Ground-space overlaps and the gap of a qutrit chain with a matrix-product ground state

On an infinite chain with the states |0⟩, |1⟩, |2⟩, Ω has amplitudes ⋯A(s₁)A(s₂)⋯, where
A(0) = [[1,−1], [2,1]]
A(1) = [[1,1], [1,2]]
A(2) = [[1,−1], [1,−1]]
In H = Σhᵢ, each h projects 2 adjacent sites on the kernel of their density matrix in Ω. Bound the bulk gap Δ.

All bounds are rounded outwards (lower ones down, upper ones up). Percentages come from the printed bounds.

The entries of A(s₁)A(s₂) give the 2-site states that occur in Ω:
(1,1): −|00⟩ + 3|10⟩ + 2|11⟩ + 2|12⟩ − |20⟩
(1,2): −2|00⟩ − |01⟩ + 3|11⟩ − 2|12⟩ − 2|20⟩ − |21⟩
(2,1): 4|00⟩ + 3|01⟩ + 3|02⟩ + 5|10⟩ + 3|11⟩ + 3|12⟩ − |20⟩
(2,2): −|00⟩ + 4|01⟩ − 3|02⟩ + |10⟩ + 5|11⟩ − 3|12⟩ − 2|20⟩ − |21⟩
They span 4 of 9 dimensions. Products of length 2 span all 2×2 matrices and 3 sites have exactly 4 zero-energy states. So on any longer stretch those differ only by their end indices, and Ω is the infinite chain's only one.

Lower bounds. Let εₘ be the least nonzero level of m consecutive terms with open ends. Terms more than 1 apart commute, so their products are ≥ 0, and ‖h‖ ≤ 1. Squaring the block and adding its translates, as Knabe did, then gives Δ ≥ (mεₘ − 1)/(m − 1), which no length below makes positive. A semidefinite program also finds a γ for which H² − γH splits into positive m-term pieces and positive distant products, so Δ ≥ γ.
m | largest matrix | εₘ ≥ | unknowns in the program | γ | seconds
2 | 26 | 0.1732 | 11 | 0.0394 | 0.02
3 | 80 | 0.1350 | 254 | 0.0936 | 0.1
4 | 242 | 0.1206 | 2927 | 0.09538 | 9.8
5 | 728 | 0.1141 | – | not run | 0.4

The transfer map E(X) = ΣA(s)XA(s)ᵀ is [[3,−1,−1,3], [4,2,−2,2], [4,−2,2,2], [6,3,3,6]] on X₁₁,X₁₂,X₂₁,X₂₂. From (x − 4)(x − 10)(x² + x + 6) = 0 its top eigenvalue is λ = 10, with left eigenvector L = [[28,5], [5,26]] and right R = [[1,1], [1,3]]. The next in modulus is 4, so the correlation length is 1.09.

Inner products of n-site ground states are entries of Eⁿ:
E²: [[19,6,6,23], [24,10,−6,24], [24,−6,10,24], [78,12,12,66]]
E³: [[243,50,50,219], [232,80,16,224], [232,16,80,224], [726,120,120,678]]
E⁴: [[2443,414,414,2243], [2424,568,312,2232], [2424,312,568,2232], [7206,1308,1308,6726]]
E⁵: [[24099,4286,4286,22443], [24184,4784,3760,22424], [24184,3760,4784,22424], [72438,12972,12972,67206]]
They fix δ = ‖G_XY G_YZ − G_XYZ‖, where G projects on the zero-energy states of adjacent stretches X, Y, Z. Following Fannes, Nachtergaele and Werner, cover the chain by blocks XY of m terms, s = |X| = |Z| sites apart. Each is at least εₘ(1 − G), and those projectors add up to an operator with gap at least 1 − 2δ. Averaging over the s placements gives Δ ≥ (s/m)εₘ(1 − 2δ):
2+1+2 sites: δ ≤ 0.824, no bound
2+2+2 sites: δ ≤ 0.299, Δ ≥ (2/3)·0.1350·0.402 ≥ 0.0361
3+2+3 sites: δ ≤ 0.299, Δ ≥ (3/4)·0.1206·0.402 ≥ 0.0363
3+3+3 sites: δ ≤ 0.091, Δ ≥ (3/5)·0.1141·0.818 ≥ 0.0560
Nachtergaele's martingale method instead sorts an excitation by the leftmost site Z at which it leaves the ground space. If YZ has n sites and m terms, X is infinite and δ√n < 1, then Δ ≥ εₘ(1 − δ√n)²/m:
∞+2+1 sites: δ ≤ 0.305, δ√3 ≤ 0.529, Δ ≥ 0.1732·0.471²/2 ≥ 0.0192
∞+3+1 sites: δ ≤ 0.0945, δ√4 ≤ 0.189, Δ ≥ 0.1350·0.811²/3 ≥ 0.0295
∞+4+1 sites: δ ≤ 0.0349, δ√5 ≤ 0.079, Δ ≥ 0.1206·0.921²/4 ≥ 0.0255
∞+5+1 sites: δ ≤ 0.0156, δ√6 ≤ 0.039, Δ ≥ 0.1141·0.961²/5 ≥ 0.0210

One site has density matrix [[161,151,2], [151,355,−95], [2,−95,64]]/580. A single mode Σₓe^(ikx)(Oₓ − ⟨O⟩)Ω is orthogonal to Ω, so Δ is at most its energy f/S, where f and S are the Fourier sums over all x of ⟨O₀†HOₓ⟩ and of the connected Cₓ = ⟨O₀†Oₓ⟩. Cₓ and S come from unrounded values:
O | ⟨O⟩ | C₀, C₁, C₂ | f | k | S | Δ ≤
|0⟩⟨0| | 161/580 | 0.201, −0.0157, 0.0142 | 0.1630 + 0.006232 cos k | π | 0.2594 | 0.605
|0⟩⟨1| | 151/580 | 0.544, 0.0427, 0.0239 | 0.3015 − 0.05997 cos k | 0 | 0.7259 | 0.333
|0⟩⟨2| | 1/290 | 0.110, 0.0321, 0.00306 | 0.06480 + 0.009891 cos k | 0 | 0.1884 | 0.397
|1⟩⟨0| | 151/580 | 0.210, 0.0427, 0.0239 | 0.1950 + 0.02834 cos k | 0 | 0.3914 | 0.571
|1⟩⟨1| | 71/116 | 0.237, 0.0450, 0.00685 | 0.298 + 0.0925 cos k | 0 | 0.335 | 1.17
|1⟩⟨2| | −19/116 | 0.0835, 0.000586, 0.0120 | 0.06163 − 0.01537 cos k | 0 | 0.1155 | 0.401
|2⟩⟨0| | 1/290 | 0.278, 0.0321, 0.00306 | 0.410 + 0.0497 cos k | 0 | 0.356 | 1.30
|2⟩⟨1| | −19/116 | 0.585, 0.000586, 0.0120 | 0.754 − 0.0521 cos k | 0 | 0.617 | 1.14
|2⟩⟨2| | 16/145 | 0.0982, −0.0122, −24/21025 | 0.121 − 0.0108 cos k | π | 86/725 | 1.12
Optimizing a plane wave of one tensor that replaces the A's on 1, 2, 3, 4, 5 sites (8, 24, 72, 216, 648 parameters, 2 s) gives Δ ≤ 0.0971, 0.09581, 0.09575, 0.09574, 0.09574 at k = 0.

So 0.09538 ≤ Δ ≤ 0.09574, a width of 0.38% of the upper bound. Overlapping blocks reach 58% of the upper bound, and the martingale method 31%.